Local energies for two electrons on a sawtooth ring of four triangles

The bonds ⟨ij⟩ are 1–2, 1–3, 1–7, 1–8, 2–3, 3–4, 3–5, 4–5, 5–6, 5–7, 6–7, 7–8. An up and a down electron hop with amplitude −t, and have energy U on the same site and V on bonded sites. Enclose the lowest eigenvalue E₀ for
  (a) t = 1; U = 8; V = −4
  (b) t = 1 on 1–3, 1–7, 3–5, 5–7 and 2 elsewhere; U = 4; V = 3

Bounds are rounded outwards (lower ones down, upper ones up). Percentages come from the rounded numbers as printed.

(a) Let ψ depend on the particles' sites, in the order named. No off-diagonal element is positive, so by Perron–Frobenius some ground state is nonnegative and has every symmetry. Up to the site permutations (1 3 5 7)(2 4 6 8) and (1 3)(4 8)(5 7), and exchanging the electrons, the amplitudes (with their weights) are ψ₁ on [1,1] (4), ψ₂ on [1,2] (16), ψ₃ on [1,3] (8), ψ₄ on [1,4] (16), ψ₅ on [1,5] (4), ψ₆ on [2,2] (4), ψ₇ on [2,4] (8), ψ₈ on [2,6] (4). The weight w counts the configurations that share an amplitude. H is symmetric for the squared norm Σ wψ², and ⟨H⟩ = Σ wψ(Hψ)/Σ wψ². On the amplitudes, H acts as
  (Hψ)₁ = 8ψ₁ − 4ψ₂ − 4ψ₃
  (Hψ)₂ = −ψ₁ − 5ψ₂ − ψ₃ − ψ₄ − ψ₆ − ψ₇
  (Hψ)₃ = −2ψ₁ − 2ψ₂ − 4ψ₃ − 2ψ₄ − 2ψ₅
  (Hψ)₄ = −ψ₂ − ψ₃ − ψ₄ − ψ₅ − ψ₇ − ψ₈
  (Hψ)₅ = −4ψ₃ − 4ψ₄
  (Hψ)₆ = −4ψ₂ + 8ψ₆
  (Hψ)₇ = −2ψ₂ − 2ψ₄
  (Hψ)₈ = −4ψ₄
The row sums are 0, −10, −12, −6, −8, 4, −4, −4, so E₀ ≥ −12 (Gershgorin).

For any positive ψ, the lowest level is a weighted average of the entry-by-entry ratios Hψ/ψ, as the overlap of ψ with that nonnegative ground state shows. So the least ratio is a lower bound (Barta), while ⟨H⟩ is an upper bound. ψ = (2, 3, 4, 2, 3, 1, 2, 1) gives Hψ = (−12, −26, −36, −15, −24, −4, −10, −8), with ratios of about −6, −8.67, −9, −7.5, −8, −4, −5, −8. The least gives E₀ ≥ −9, and ⟨H⟩ = (−96 − 1248 − 1152 − 480 − 288 − 16 − 160 − 32)/(16 + 144 + 128 + 64 + 36 + 4 + 32 + 4) = −868/107 ≤ −8.1121.

ψ = (8, 12, 18, 7, 12, 3, 5, 4) gives Hψ = (−56, −101, −150, −58, −100, −24, −38, −28), with ratios of about −7, −8.42, −8.33, −8.29, −8.33, −8, −7.6, −7. The least gives E₀ ≥ −101/12 ≥ −8.4167, and ⟨H⟩ = (−1792 − 19392 − 21600 − 6496 − 4800 − 288 − 1520 − 448)/(256 + 2304 + 2592 + 784 + 576 + 36 + 200 + 64) ≤ −8.2701.

Hence −8.4167 ≤ E₀ ≤ −8.2701, a gap of 3.4% of the trial energy's depth below the best unsymmetrized configuration (at −4). Numerically (uncertified) E₀ ≈ −8.2779, so the lower bound has 95% of the slack.

(b) Now
  (Hψ)₁ = 4ψ₁ − 8ψ₂ − 4ψ₃
  (Hψ)₂ = −2ψ₁ + 2ψ₂ − 2ψ₃ − ψ₄ − 2ψ₆ − 2ψ₇
  (Hψ)₃ = −2ψ₁ − 4ψ₂ + 3ψ₃ − 4ψ₄ − 2ψ₅
  (Hψ)₄ = −ψ₂ − 2ψ₃ − ψ₄ − 2ψ₅ − 2ψ₇ − 2ψ₈
  (Hψ)₅ = −4ψ₃ − 8ψ₄
  (Hψ)₆ = −8ψ₂ + 4ψ₆
  (Hψ)₇ = −4ψ₂ − 4ψ₄
  (Hψ)₈ = −8ψ₄
The row sums are −8, −7, −9, −10, −12, −4, −8, −8, so E₀ ≥ −12.

ψ = (3, 3, 4, 5, 6, 2, 4, 5) gives Hψ = (−28, −25, −38, −46, −56, −16, −32, −40), with ratios of about −9.33, −8.33, −9.5, −9.2, −9.33, −8, −8, −8. The least gives E₀ ≥ −19/2 = −9.5, and ⟨H⟩ = (−336 − 1200 − 1216 − 3680 − 1344 − 128 − 1024 − 800)/(36 + 144 + 128 + 400 + 144 + 16 + 128 + 100) = −1216/137 ≤ −8.8759.

ψ = (9, 8, 12, 14, 18, 5, 10, 13) gives Hψ = (−76, −70, −106, −128, −160, −44, −88, −112), with ratios of about −8.44, −8.75, −8.83, −9.14, −8.89, −8.8, −8.8, −8.62. The least gives E₀ ≥ −64/7 ≥ −9.1429, and ⟨H⟩ = (−2736 − 8960 − 10176 − 28672 − 11520 − 880 − 7040 − 5824)/(324 + 1024 + 1152 + 3136 + 1296 + 100 + 800 + 676) ≤ −8.9102.

Hence −9.1429 ≤ E₀ ≤ −8.9102, a gap of 2.6% of the trial energy's depth below the best unsymmetrized configuration (at 0). Numerically E₀ ≈ −8.9144, so the lower bound has 98% of the slack.